Testing a local energy with a kink for a quartic-plus-sextic potential on the line

(a) A particle on the line has H = −d²/dx² + V with V = x⁶ + x⁴/4 (ħ²/2m = 1). E₀ is its lowest energy. It is claimed that ξ = exp(|x| − 51x²/40 + 7|x|³/60) has Hξ/ξ ≥ C = 31/20 for x ≠ 0, and hence that E₀ ≥ C. Check the argument and its conclusion.
(b) As in (a), with V = x⁶ + x⁴, ξ = exp(|x| − 7x²/5 + |x|³/10) and C = 9/5.
(c) As in (a), with V = x⁶ + 2x⁴, ξ = exp(|x| − 61x²/40 + 2|x|³/15) and C = 61/30.

Bounds are rounded outwards (lower ones down, upper ones up). Gaps and percentages come from the rounded numbers as printed.

(a) The ground state has no node, so work among even states. By symmetry all formulas are written for x > 0.

With W = −ξ′/ξ = −7x²/20 + 51x/20 − 1 and U = V + W′ − W²,
  W′ = 51/20 − 7x/10 and W² = 49x⁴/400 − 357x³/200 + 2881x²/400 − 51x/10 + 1
  U = x⁶ + 51x⁴/400 + 357x³/200 − 2881x²/400 + 22x/5 + 31/20
  U − 31/20 = x(x − 9/10)²(x³ + 9x²/5 + 1023x/400 + 7861/2000) + x(x − 11/10)² + 33x²/40000 + 1259x/200000 ≥ 0
so the premise is right. But W jumps from 1 to −1 at the origin, which adds −2δ(x) to U. The argument proves only H + 2δ(x) ≥ 31/20.

The state ψ = e^(−ax²/2) has ⟨xⁿ⁺²⟩/⟨xⁿ⟩ = (n + 1)/(2a), and kinetic energy a/2. So ⟨H⟩ = a/2 + 15/(8a³) + 3/(16a²), which has a minimum near a = 1.89, and a = 2 gives E₀ ≤ 1 + 15/64 + 3/64 = 41/32 < 1.282. That is less than C, so the conclusion is false.

A valid lower bound. For real W(x), integrating ‖ψ′ + Wψ‖² by parts gives H = A†A + U, with A = d/dx + W and U = V + W′ − W² (W(0) = 0 leaves no boundary term). As A†A ≥ 0, E₀ ≥ inf U, and a number lies under U if the difference can be written with no negative term. With W = bx³ + ax, U = (1 − b²)x⁶ + (1/4 − 2ab)x⁴ + (3b − a²)x² + a, and inf U is largest near a = 1.14 and b = 0.604. For W = 2x³/3 + 17x/15,
  W′ = 2x² + 17/15 and W² = 4x⁶/9 + 68x⁴/45 + 289x²/225
  U = 5x⁶/9 − 227x⁴/180 + 161x²/225 + 17/15
  U − 9/8 = 5x⁶/9 − 227x⁴/180 + 161x²/225 + 1/120 = (5/9)x²(x² − 23/20)² + (1/60)(x² − 23/40)² + 271/96000 ≥ 0
so E₀ ≥ 9/8 = 1.125.

So 1.125 ≤ E₀ ≤ 1.282, a gap of 13% of the zero-point energy. Numerically (uncertified) E₀ ≈ 1.2036. On the same scale the lower bound misses it by 6.5%, and the upper by 6.5%. C = 1.55 lies above the numerical E₀ by 29% of that scale.

(b) With W = −ξ′/ξ = −3x²/10 + 14x/5 − 1 and U = V + W′ − W²,
  W′ = 14/5 − 3x/5 and W² = 9x⁴/100 − 42x³/25 + 211x²/25 − 28x/5 + 1
  U = x⁶ + 91x⁴/100 + 42x³/25 − 211x²/25 + 5x + 9/5
  U − 9/5 = x⁶ + 91x⁴/100 + 42x³/25 − 211x²/25 + 5x = x(x − 9/10)²(x³ + 3896x²/2187 + 2404x/729 + 500/81) + 203x⁵/10935 + 13x⁴/1458 ≥ 0
so the premise is right. But W jumps from 1 to −1 at the origin, which adds −2δ(x) to U. The argument proves only H + 2δ(x) ≥ 9/5.

The state ψ = e^(−ax²/2) has ⟨xⁿ⁺²⟩/⟨xⁿ⟩ = (n + 1)/(2a), and kinetic energy a/2. So ⟨H⟩ = a/2 + 15/(8a³) + 3/(4a²), which has a minimum near a = 2.04, and a = 2 gives E₀ ≤ 1 + 15/64 + 3/16 = 91/64 < 1.422. That is less than C, so the conclusion is false.

A valid lower bound. With W = bx³ + ax, U = (1 − b²)x⁶ + (1 − 2ab)x⁴ + (3b − a²)x² + a, and inf U is largest near a = 1.32 and b = 0.693. For W = 17x³/25 + 33x/25,
  W′ = 51x²/25 + 33/25 and W² = 289x⁶/625 + 1122x⁴/625 + 1089x²/625
  U = 336x⁶/625 − 497x⁴/625 + 186x²/625 + 33/25
  U − 33/25 = 336x⁶/625 − 497x⁴/625 + 186x²/625 = (336/625)x²(x² − 71/96)² + 17x²/4800 ≥ 0
so E₀ ≥ 33/25 = 1.32.

So 1.320 ≤ E₀ ≤ 1.422, a gap of 7.5% of the zero-point energy. Numerically (uncertified) E₀ ≈ 1.3585. On the same scale the lower bound misses it by 2.8%, and the upper by 4.7%. C = 1.8 lies above the numerical E₀ by 32% of that scale.

(c) With W = −ξ′/ξ = −2x²/5 + 61x/20 − 1 and U = V + W′ − W²,
  W′ = 61/20 − 4x/5 and W² = 4x⁴/25 − 61x³/25 + 4041x²/400 − 61x/10 + 1
  U = x⁶ + 46x⁴/25 + 61x³/25 − 4041x²/400 + 53x/10 + 41/20
  U − 61/30 = (x − 5/6)²(x⁴ + 5x³/3 + 48411x²/12500 + 4806x/625 + 3/125) + 473x⁴/9375 + 1613x³/33750 ≥ 0
so the premise is right. But W jumps from 1 to −1 at the origin, which adds −2δ(x) to U. The argument proves only H + 2δ(x) ≥ 61/30.

The state ψ = e^(−ax²/2) has ⟨xⁿ⁺²⟩/⟨xⁿ⟩ = (n + 1)/(2a), and kinetic energy a/2. So ⟨H⟩ = a/2 + 15/(8a³) + 3/(2a²), which has a minimum near a = 2.23, and a = 2 gives E₀ ≤ 1 + 15/64 + 3/8 = 103/64 < 1.610. That is less than C, so the conclusion is false.

A valid lower bound. With W = bx³ + ax, U = (1 − b²)x⁶ + (2 − 2ab)x⁴ + (3b − a²)x² + a, and inf U is largest near a = 1.51 and b = 0.818. For W = 41x³/50 + 151x/100,
  W′ = 123x²/50 + 151/100 and W² = 1681x⁶/2500 + 6191x⁴/2500 + 22801x²/10000
  U = 819x⁶/2500 − 1191x⁴/2500 + 1799x²/10000 + 151/100
  U − 151/100 = 819x⁶/2500 − 1191x⁴/2500 + 1799x²/10000 = (819/2500)x²(x² − 397/546)² + 61x²/9100 ≥ 0
so E₀ ≥ 151/100 = 1.51.

So 1.510 ≤ E₀ ≤ 1.610, a gap of 6.5% of the zero-point energy. Numerically (uncertified) E₀ ≈ 1.5291. On the same scale the lower bound misses it by 1.2%, and the upper by 5.3%. C ≈ 2.0333 lies above the numerical E₀ by 33% of that scale.